The ground-state spin of Fe₇Mo as a sulfide-bridged trigonal prism with both ends capped

Sites 1, 2, 5 are Fe²⁺ (s = 2); sites 3, 4, 6, 7 are Fe³⁺ (s = 5/2); site 8 is Mo³⁺ (s = 3/2). H = Σ J Sᵢ·Sⱼ over 15 bonds (model values, cm⁻¹):
J = 300 on 3–4, 6–7, 6–8, 7–8
J = 200 on 1–3, 1–4, 2–3, 2–4, 5–6, 5–7, 5–8
J = 150 on 3–6, 4–7
J = 100 on 1–2
J = 50 on 2–5
Without diagonalizing, which total spin from 1/2 to 35/2 has the least energy E(S)? M is the total Sᶻ.

Bounds are rounded outwards (lower ones down, upper ones up). Differences and the percentage come from the printed bounds.

Lieb–Mattis fails on the loop 1–2–3–1, with its 3 antiferromagnetic bonds. A best collinear state turns 2, 4, 6, 8 down and frustrates 1–3, 2–4, 5–7, 6–8, for an energy −15075 + 2×4125 = −6825 and |M| = 1/2.

S(A) sums the spins on the sites A, and a ⊗ b → c gives the sizes of two spins and of their sum. In a coupled state Sᵢ acts as gᵢS(A) (projection theorem), with g = 1 at first. Joining A to B adds the energy K times the product S(A)·S(B), where K = Σ J gᵢgⱼ over the bonds between them:
  Align S(3,7) to 5: g = 1/2.
  Align S(4,6) to 5: g = 1/2.
  S₅ with S₈, 2 ⊗ 3/2 → 1/2: product (0.75 − 6 − 3.75)/2 = −4.5, K = 200, energy −900; g scales by (6 − 4.5)/0.75 = 2 and −1.
  S₁ with S(5,8), 2 ⊗ 1/2 → 5/2: product (8.75 − 6 − 0.75)/2 = 1, K = 0, energy 0; g scales by (6 + 1)/8.75 = 4/5 and 1/5.
  S(3,7) with S(4,6), 5 ⊗ 5 → 0: product (0 − 30 − 30)/2 = −30, K = 2×300×(1/2)×(1/2) + 2×150×(1/2)×(1/2) = 225, energy −6750.
  S(1,5,8) with S₂, 5/2 ⊗ 2 → 1/2: product (0.75 − 8.75 − 6)/2 = −7, K = 100×(4/5) + 50×(2/5) = 100, energy −700.
So min E ≤ −900 − 6750 − 700 = −8350, with S = 1/2 carried by S(1,2,5,8). A matrix-product state certifies E(1/2) ≤ −8689.8. Any sector with a lower bound above that is out.

Split H − 650M into solvable pieces, whose minima add up to a lower bound. M′ is a piece's own M:
  −50 S₁·S₂ is least at 2 ⊗ 2 → 4: 50×(−4) = −200
  50 S₂·S₅ − 150M′ is least at 2 ⊗ 2 → 2: 50×(−3) − 150×2 = −450
  125 S₃·S₆ is least at 5/2 ⊗ 5/2 → 0: 125×(−8.75) = −1093.75; likewise S₄·S₇
  25 S₃·S(4,6) is least at 5/2 ⊗ 5 → 5/2: 25×(−15) = −375; likewise S₄·S(3,7)
  25 S(1,3,4)² − 150M′ is least at spin 2: 25×6 − 150×2 = −150
  25 S(2,3,4)² − 50M′ is least at spin 0: 25×0 − 50×0 = 0
  50 S(6,7,8)² − 150M′ is least at spin 1/2: 50×0.75 − 150×(1/2) = −37.5
  75 S(1,2,3,4)² − 450M′ is least at spin 2: 75×6 − 450×2 = −450
  100 S(5,6,7,8)² − 500M′ is least at spin 3/2: 100×3.75 − 500×(3/2) = −375
Bonds in several pieces get their full J: 150 − 50 = 100 on 1–2; 150 + 50 = 200 on 1–3, 2–3; 150 + 2×50 + 2×25 = 300 on 3–4; 125 + 25 = 150 on 3–6; 200 + 100 = 300 on 6–7, 6–8 (and bonds equivalent by symmetry). The pieces' fields total 450 + 150 = 600 on 1; 450 + 150 + 50 = 650 on 2, 3, 4; 500 + 150 = 650 on 5, 6, 7, 8. The field missing on single spins costs at most 50×2 = 100. Subtract the squares' s(s+1) terms, 7175. The sum is −200 − 450 − 2×1093.75 − 2×375 − 150 − 37.5 − 450 − 375 − 100 − 7175 = −11875, so at M = S, E(S) ≥ −11875 + 650S. That reaches −8689.8 at S ≈ 4.90, and excludes S ≥ 11/2.

A moment bound minimizes ⟨H⟩ requiring only ⟨O†O⟩ ≥ 0 for spin polynomials O of a given degree (at degree 3, scalars and vectors on connected sites), and that S² acts as S(S+1) in the moments used. Optimality adds two facts about a sector's lowest state: ⟨[H, Sᵢ·Sⱼ×Sₖ]⟩ = 0, and ⟨[O, [H, O]]⟩ ≥ 0 for O = Σ c Sᵢ·Sⱼ. Certified bounds on E(S) (costs are for S = 1/2), with a dash where one wasn't run:
S | multiplets | degree 1 (18 moments, <0.1 s) ≥ | degree 2 (244, 0.3 s) ≥ | + optimality (244, 0.6 s) ≥ | + degree 3 (1510, 5 s) ≥ | trial ≤
1/2 | 2740 | −10130.4 | −8884.5 | −8821.2 | −8699.4 | −8689.8
3/2 | 5116 | −10023.8 | −8802.5 | −8751.1 | −8626.0 | −8603.4
5/2 | 6840 | −9821.0 | −8607.3 | – | – | –
7/2 | 7754 | −9517.6 | −8305.6 | – | – | –
9/2 | 7850 | −9108.5 | −7891.6 | – | – | –
The spins not listed are already excluded.

Degree 1 removes none; degree 2 removes S = 5/2, 7/2 and 9/2; optimality removes none; degree 3 removes S = 3/2. E(1/2) is enclosed to 9.6 cm⁻¹ (0.11% of 8689.8). So the ground state has S = 1/2, as the collinear state suggests. The lowest level of another spin lies between −8626 + 8689.8 = 63.8 and −8603.4 + 8699.4 = 96 cm⁻¹ higher.

Uncertified, symmetrized ⟨Sᵢ·Sⱼ⟩ at S = 1/2 in the last relaxation (trial state in brackets), for one bond of each symmetry class: 3.45 (3.68) on 1–2, −3.28 (−3.35) on 1–3, −3.15 (−3.23) on 2–3, −4.90 (−4.85) on 2–5, −3.21 (−3.09) on 3–4, −6.66 (−6.68) on 3–6, −3.03 (−3.16) on 5–6, 2.40 (2.67) on 5–8, −3.30 (−3.09) on 6–7, −2.57 (−2.66) on 6–8.